Which of these steps are valid? Checking proposed lower bounds for the ¹D energy of Ge²⁴⁺

In Ge²⁴⁺, N = 8 electrons move around a fixed nucleus of charge Z = 32. In atomic units their nonrelativistic Hamiltonian is H = Σ h_i + Σ 1/r_ij, with h = −½∇² − Z/r and the second sum over the 28 pairs. We bound E, the lowest energy with total spin S = 0, orbital angular momentum L = 2 and even parity, in the continuum and not just in a basis set. H conserves those and the z components of S and L, so we fix them all. States and levels of H always mean those of this sector. Working is shown rounded, but the final bounds have been verified in interval arithmetic from the exact integrals. Bounds on E are rounded outwards, and other bounds may be too. Some working uses unrounded values, so its last digits may not match, and a number printed as zero may only be small.

Shells and pairs
The levels of h are −Z²/2n², which is −512 for the K shell (1s) and −128 for the L shell (2s and 2p). Call everything orthogonal to them external, or X. There h ≥ −Z²/18 = −56.9. The lowest occupation of the shells is K²L⁶, with a one-electron energy of −(7/4)Z² = −1792. Its only ¹D term comes from the configuration 1s² 2s² 2p⁴. Call it Φ. Here are the hydrogenic pair states, with the mean number of pairs that Φ has in each.
pair | number | ⟨r₁₂⟩ | ⟨1/r₁₂⟩
1s² ¹S | 1 | 0.06836 | 20.00
1s2s ¹S | 1 | 0.1928 | 7.418
1s2s ³S | 3 | 0.1957 | 6.014
1s2p ¹P° | 2 | 0.1596 | 8.316
1s2p ³P° | 6 | 0.1682 | 7.223
2s² ¹S | 1 | 0.2645 | 4.812
2s2p ¹P° | 2 | 0.2102 | 6.125
2s2p ³P° | 6 | 0.2783 | 4.250
2p² ¹S | 1/3 | 0.2135 | 6.938
2p² ³P | 3 | 0.2256 | 5.250
2p² ¹D | 8/3 | 0.2208 | 5.925
The pairs 2s² ¹S and 2p² ¹S have the same symmetry. The element between them is 0.05899 for r₁₂.

The upper bound
Summed over the pairs, the repulsion is 20.00 + 7.418 + 3·6.014 + 2·8.316 + 6·7.223 + 4.812 + 2·6.125 + 6·4.250 + (1/3)·6.938 + 3·5.250 + (8/3)·5.925 = 181.9, so the hydrogenic state has the energy −1610.1. With Z − q in place of Z in its orbitals, it has −(7/4)(Z² − q²) + 5.683(Z − q). That is least at q = 1.62, and gives E ≤ −1614.7. Hydrogenic orbitals with the separate charges 31.6 for 1s, 30.1 for 2s and 28.7 for 2p, made orthogonal in order of n, give E ≤ −1617.3.

A valid lower bound to start from
Bazley's inequality says that 1/r₁₂ ≥ Π(Π r₁₂ Π)⁻¹Π for any projector Π on pair states. For each pair we may choose Π according to where the other electrons are, since that commutes with everything that acts on the pair. Take Π to project on the KK, KL or LL pair states, whichever makes the number of K electrons 2. The resulting Hamiltonian conserves the occupation of the shells. With two K electrons, each pair within the K and L shells keeps a repulsion of 1/⟨r₁₂⟩. The exception is 2s² ¹S with 2p² ¹S, whose 2 × 2 matrix has to be inverted. That gives them 4.029 and 4.991, with −1.113 between them. All other pairs keep nothing.

Φ keeps a repulsion of 14.63 + 5.186 + 3·5.111 + 2·6.264 + 6·5.946 + 4.029 + 2·4.757 + 6·3.593 + (1/3)·4.991 + 3·4.433 + (8/3)·4.530 = 145.5, which gives an energy of −1646.5. Each other occupation that occurs in the sector has a floor under its energy.
occupation | one-electron energy ≥ | lowest term | repulsion kept | floor
K²L⁵X | −1720.9 | 1s² 2s² 2p³ ²D° | 112.1 | −1608.8
K²L⁴X² | −1649.8 | 1s² 2s² 2p² with 1s² 2p⁴ ³P | 83.2 | −1566.6
Of the remaining occupations that symmetry doesn't rule out, K²L³X³ has the lowest floor, −1519.8.
So −1646.6 ≤ E ≤ −1617.3. Here, as exercises, are some proposals for other steps that a proof might take. We set them knowing the answers, and any of them may be wrong on purpose. An operator inequality has to hold in every state, so one test function can refute it, but only an argument can confirm it.

Proposal 1
For the pair state ψ = 1s2p ³P°, use 1/r₁₂ ≥ w|ψ⟩⟨ψ| with w = ⟨r₁₂⟩/⟨r₁₂²⟩.
Check: Here w = 0.1682/0.03331 = 5.05. The sharpest test is the function f = r₁₂ψ, for which the left side is ⟨f|1/r₁₂|f⟩ = ⟨r₁₂⟩ = 0.168 and the right side is w⟨r₁₂⟩² = 0.143. So the step is valid, and follows from Bazley's inequality, which keeps 1/0.1682 = 5.95.

Proposal 2
Remove the angles, with 1/r₁₂ ≥ 1/max(r₁, r₂).
Check: The mean of 1/r₁₂ over directions is 1/max(r₁, r₂), which has the sum 189 in Φ. But the inequality has to hold in every direction. With the electrons on opposite sides at the same radius r, it needs 1/2r ≥ 1/r. So the step is false. The coefficient can be at most 1/2.

Proposal 3
Suppose that an outer electron feels the screening potential 4.9/(r + 0.047). Make its levels exactly solvable, with 4.9/(r + 0.047) ≥ 2.9/r − 0.014/r².
Check: Multiplied by r²(r + 0.047), this says that 2.00r² − 0.122r + 0.000658 ≥ 0. That needs 0.122 to be at most 2√(2.00·0.000658) = 0.0726. So the step is false. At r = 0.0306 the two sides are 63.2 and 79.9.

Proposal 4
Use the screened 2p orbitals of charge 28.7, with projector p, in place of the hydrogenic ones. For l = 1, bound the one-electron operator by h ≥ −133.13p − 71(1 − p).
Check: In the screened orbital itself ⟨h⟩ = −126.64, so no harm shows there. But h couples it to other orbitals. Its squared overlap with the true 2p is [4·28.7·32/60.7²]⁵ = 0.9853. In the true orbital the left side is −128.00, and the right side is −133.13·0.9853 − 71·0.0147 = −132.22. To find a valid coefficient, note that h + 71 has one negative level with l = 1, and that the next level of h is −56.89. So the mean of its inverse in the screened orbital is at most G = −0.9853/57.00 + 0.0147/14.11 = −0.01625. Since that is negative, h + 71 ≥ p/G. Any coefficient of p up to −71 + 1/G = −132.56 is therefore valid, and so is the step.

Proposal 5
Use Onsager's inequality, Σ 1/r_ij ≥ Σ (w∗σ)(r_i) − ½∫σ(w∗σ) − Nw(0)/2 for any charge σ, with w(r) = (1 − r/0.48)/0.12 for r < 0.48, and 0 beyond.
Check: This w is at most 1/r. The argument also needs the w-energy of the electrons minus σ to be nonnegative, so the Fourier transform of w must be nonnegative. Its transform is a positive multiple of (2 − 2 cos u − u sin u)/u⁴, where u = 0.48k. That is negative at k = 16, so the argument is false.

Proposal 6
Pay for the singularity with Hardy's inequality. For triplet pairs such as 2p² ³P, use −½∇₁² − ½∇₂² ≥ 1/r₁₂².
Check: The pair's kinetic energy is that of its centre of mass, which can be as small as we like, plus −∇² in the relative position. A triplet's relative motion has odd angular momentum, at least l = 1. Writing its radial function as y(log r)/√r turns ⟨−∇² − c/r²⟩ into ∫[y′² + ((l + ½)² − c)y²], and y can vary as slowly as we like. So the limit is c = 2.25, and the step is valid. That pair state alone wouldn't have told us, as its two sides are 256 and 34.1.